3-state Potts model on the compressed body-centred tetragonal lattice, with J₁, J₂, J₃ and J₅

The infinite compressed body-centred tetragonal lattice consists of the integer points (x, y, z) with all three coordinates even or all odd, with metric R² = 2x² + 2y² + z². Each site has one of 3 colours s, and H = Σ J δ(sᵢ, sⱼ), counting each pair once, with couplings labelled by symmetry class.

class | R² | example | pairs per site
1 | 4 | (0,0,0) to (0,0,2) | 1
2 | 5 | (0,0,0) to (1,1,1) | 4
3 | 8 | (0,0,0) to (2,0,0) | 2
5 | 13 | (0,0,0) to (1,1,3) | 4

Bound the ground-state energy per site, E₀, for (J₁, J₂, J₃, J₅) = (3, −2, 3, 1), (5, −4, −2, 2), (5, 1, 2, 2) and (12, 6, 5, −1).

With spatial averages P = ⟨δ(sᵢ, sⱼ)⟩, the energy per site is E = J₁P₁ + 4J₂P₂ + 2J₃P₃ + 4J₅P₅. An inequality that holds in every state of a small cluster can be averaged over all the cluster's symmetry images. That makes it a linear constraint on these moments in any configuration, periodic or not. Below, a, b, c, … are the values on a cluster's sites, in order, and brackets give the classes of their pairs. Each step adds a constraint that the last optimum violates, and minimizes E again. The steps were picked from a wider search, with the final certificate known.

For (3, −2, 3, 1), E = 3P₁ − 8P₂ + 6P₃ + 4P₅. Term by term, E ≥ −8 at the moments (P₁, P₂, P₃, P₅) = (0, 1, 0, 0).
On the triangle a (0,0,0), b (2,0,0), c (1,1,1) [ac, bc in class 2; ab in 3], weights 1, 1, −1 give ⟨Σ N²⟩ = 3 − 4P₂ + 2P₃ ≥ 1, or L₁ = 1 − 2P₂ + P₃ ≥ 0. Here N is the total weight of the sites of one colour, and 3 integers with a given sum have the least Σ N² when as equal as possible. It was −1 at the last optimum; now linear programming gives E ≥ −4 at (0, 1/2, 0, 0).
On the tetrahedron a (0,0,0), b (2,0,0), c (1,−1,3), d (1,1,3) [ab, cd in 3; ac, ad, bc, bd in 5], unit weights give ⟨Σ N²⟩ = 4 + 4P₃ + 8P₅ ≥ 4+1+1, or L₂ = −1 + 2P₃ + 4P₅ ≥ 0. It was −1; now E ≥ −3 at (0, 3/4, 1/2, 0).
On (0,0,0), (1,1,1), (0,0,2) [ac in 1; ab, bc in 2], weights 1, −1, 1 give ⟨Σ N²⟩ = 3 + 2P₁ − 4P₂ ≥ 1, or L₃ = 1 + P₁ − 2P₂ ≥ 0. It was −1/2, but (0, 1/2, 0, 1/4) still reaches −3.
On a (1,1,−1), b (0,0,0), c (2,0,0), d (1,−1,1), e (1,1,1), f (0,0,2), g (2,0,2) [ae, bf, cg in 1; ab, ac, bd, be, cd, ce, df, dg, ef, eg in 2; bc, de, fg in 3; ad, bg, cf in a further class 4, with R² = 12; af, ag in 5], weights 1, 1, 1, −2, −1, 1, 1 give ⟨Σ N²⟩ = 10 + 2P₁ − 20P₂ + 8P₃ + 4P₅ ≥ 1+1, or L₄ = 4 + P₁ − 10P₂ + 4P₃ + 2P₅ ≥ 0. It was −1/2; now E ≥ −13/5 at (0, 9/20, 0, 1/4).
On the tetrahedron a (0,0,0), b (2,0,0), c (1,−1,1), d (1,1,3) [ac, bc in 2; ab in 3; cd in 4; ad, bd in 5], weights 1, 1, −1, 1 give ⟨Σ N²⟩ = 4 − 4P₂ + 2P₃ + 4P₅ − 2P₄ ≥ 1+1, or 1 − 2P₂ + P₃ + 2P₅ − P₄ ≥ 0. On the octahedron a (0,0,0), b (2,0,0), c (1,−1,1), d (1,1,1), e (0,0,2), f (2,0,2) [ae, bf in 1; ac, ad, bc, bd, ce, cf, de, df in 2; ab, cd, ef in 3; af, be in 4], weights 1, 1, −1, −1, 1, 1 give ⟨Σ N²⟩ = 6 + 4P₁ − 16P₂ + 6P₃ + 4P₄ ≥ 1+1, or 2 + 2P₁ − 8P₂ + 3P₃ + 2P₄ ≥ 0. Adding these two with weights 2 and 1 cancels P₄ and leaves L₅ = 4 + 2P₁ − 12P₂ + 5P₃ + 4P₅ ≥ 0. It was −2/5; now E ≥ −7/3 at (0, 5/12, 0, 1/4).
The certificate is E + 7/3 = (1/3)L₂ + (2/3)L₅ + (5/3)P₁ + 2P₃, in which no term is negative. From above, a search of periodic cells suggests colour 1 where 3x + 3y + z ≡ 0, 1, 8 mod 12; colour 2 for 4, 5, 9; otherwise colour 3 (12-site cell). Per cell 0 of 12, 20 of 48, 0 of 24 and 12 of 48 pairs are alike, which matches the optimum, so E₀ = −7/3.
Relative to the ordering energy (a uniformly random configuration’s energy minus this one’s), 5/3 + 7/3 = 4, the gap went 142%, 42%, 17%, 17%, 6.7%, 0, and dropping one constraint reopens it to 8.3% (L₂) or 6.7% (L₅). For general couplings the multipliers are (J₂ + 3J₅)/3 on L₂, −J₂/3 on L₅, (3J₁ + 2J₂)/3 on P₁ and J₂ + 2J₃ − 2J₅ on P₃. Varying J₃ alone, the proof holds for J₃ ≥ 2.

For (5, −4, −2, 2), E = 5P₁ − 16P₂ − 4P₃ + 8P₅. With L₁ to L₅, E ≥ −57/4 at (3/4, 7/8, 1, 0).
On (0,0,−2), (0,0,0), (1,1,1) [ab in 1; bc in 2; ac in 5], weights 1, −1, 1 give ⟨Σ N²⟩ = 3 − 2P₁ − 2P₂ + 2P₅ ≥ 1, or L₆ = 1 − P₁ − P₂ + P₅ ≥ 0. It was −5/8; now E ≥ −13 at (1/3, 2/3, 1, 0).
The certificate is E + 13 = 7L₃ + 2L₆ + 4(1 − P₃) + 6P₅. Take colour 1 where z ≡ 0, 1, 2 mod 6; otherwise colour 2 (6-site cell). Per cell 2 of 6, 16 of 24, 12 of 12 and 0 of 24 pairs are alike, which matches the optimum, so E₀ = −13.
Relative to the ordering energy, −7/3 + 13 = 32/3, the gap went 12%, 0, and dropping one constraint reopens it to 28% (L₃) or 12% (L₆). As P₂ = 2/3 − (1/3)L₃ − (1/3)L₆ + (1/3)P₅, any configuration within ε of E₀ has 2/3 − (1/6)ε ≤ P₂ ≤ 2/3 + (1/18)ε.

For (5, 1, 2, 2), E = 5P₁ + 4P₂ + 4P₃ + 8P₅. With L₁ to L₆, E ≥ 2 at (0, 0, 0, 1/4).
On the parallelogram a (1,1,−1), b (0,0,0), c (1,1,1), d (0,0,2) [ac, bd in 1; ab, bc, cd in 2; ad in 5], unit weights give ⟨Σ N²⟩ = 4 + 4P₁ + 6P₂ + 2P₅ ≥ 4+1+1, or L₇ = −1 + 2P₁ + 3P₂ + P₅ ≥ 0. It was −3/4; now E ≥ 3 at (0, 1/4, 0, 1/4).
The certificate is E − 3 = (5/3)L₂ + (4/3)L₇ + (7/3)P₁ + (2/3)P₃. Take colour 1 where x + y + z ≡ 0 mod 4; colour 2 for 3; otherwise colour 3 (4-site cell). Per cell 0 of 4, 4 of 16, 0 of 8 and 4 of 16 pairs are alike, which matches the optimum, so E₀ = 3.
Relative to the ordering energy, 7 − 3 = 4, the gap went 25%, 0, and dropping one constraint reopens it to 42% (L₂) or 25% (L₇). In this structure (0,0,2) and its periodic copies can each change at no cost, and no two share a term, so the residual entropy is at least (1/4) ln 2 per site.

For (12, 6, 5, −1), E = 12P₁ + 24P₂ + 10P₃ − 4P₅. With L₁ to L₇, E ≥ −4 at (0, 0, 0, 1).
On (0,0,0), (2,0,0), (1,1,3) [ab in 3; ac, bc in 5], weights 1, 1, −1 give ⟨Σ N²⟩ = 3 + 2P₃ − 4P₅ ≥ 1, or L₈ = 1 + P₃ − 2P₅ ≥ 0. It was −1; now E ≥ 1 at (1/4, 0, 0, 1/2).
On the tetrahedron a (1,1,−1), b (0,0,0), c (2,0,0), d (1,1,1) [ad in 1; ab, ac, bd, cd in 2; bc in 3], unit weights give ⟨Σ N²⟩ = 4 + 2P₁ + 8P₂ + 2P₃ ≥ 4+1+1, or L₉ = −1 + P₁ + 4P₂ + P₃ ≥ 0. It was −3/4; now E ≥ 4 at (0, 1/4, 0, 1/2).
The certificate is E − 4 = 2L₈ + 6L₉ + 6P₁ + 2P₃. Take colour 1 where x + y + z ≡ 0 mod 3; colour 2 for 1; otherwise colour 3 (3-site cell). Per cell 0 of 3, 3 of 12, 0 of 6 and 6 of 12 pairs are alike, which matches the optimum, so E₀ = 4.
Relative to the ordering energy, 14 − 4 = 10, the gap went 80%, 30%, 0, and dropping one constraint reopens it to 20% (L₈) or 30% (L₉). The simpler choice of colour 1 where x ≡ 0 mod 2; otherwise colour 2 (2-site cell) has moments (1, 0, 1, 0), so the certificate's nonzero terms are L₈ = 2, L₉ = 1, P₁ = 1 and P₃ = 1, and it lies 2·2 + 6·1 + 6·1 + 2·1 = 18 above the lower bound.

The searches whose results were kept took 0.5 s.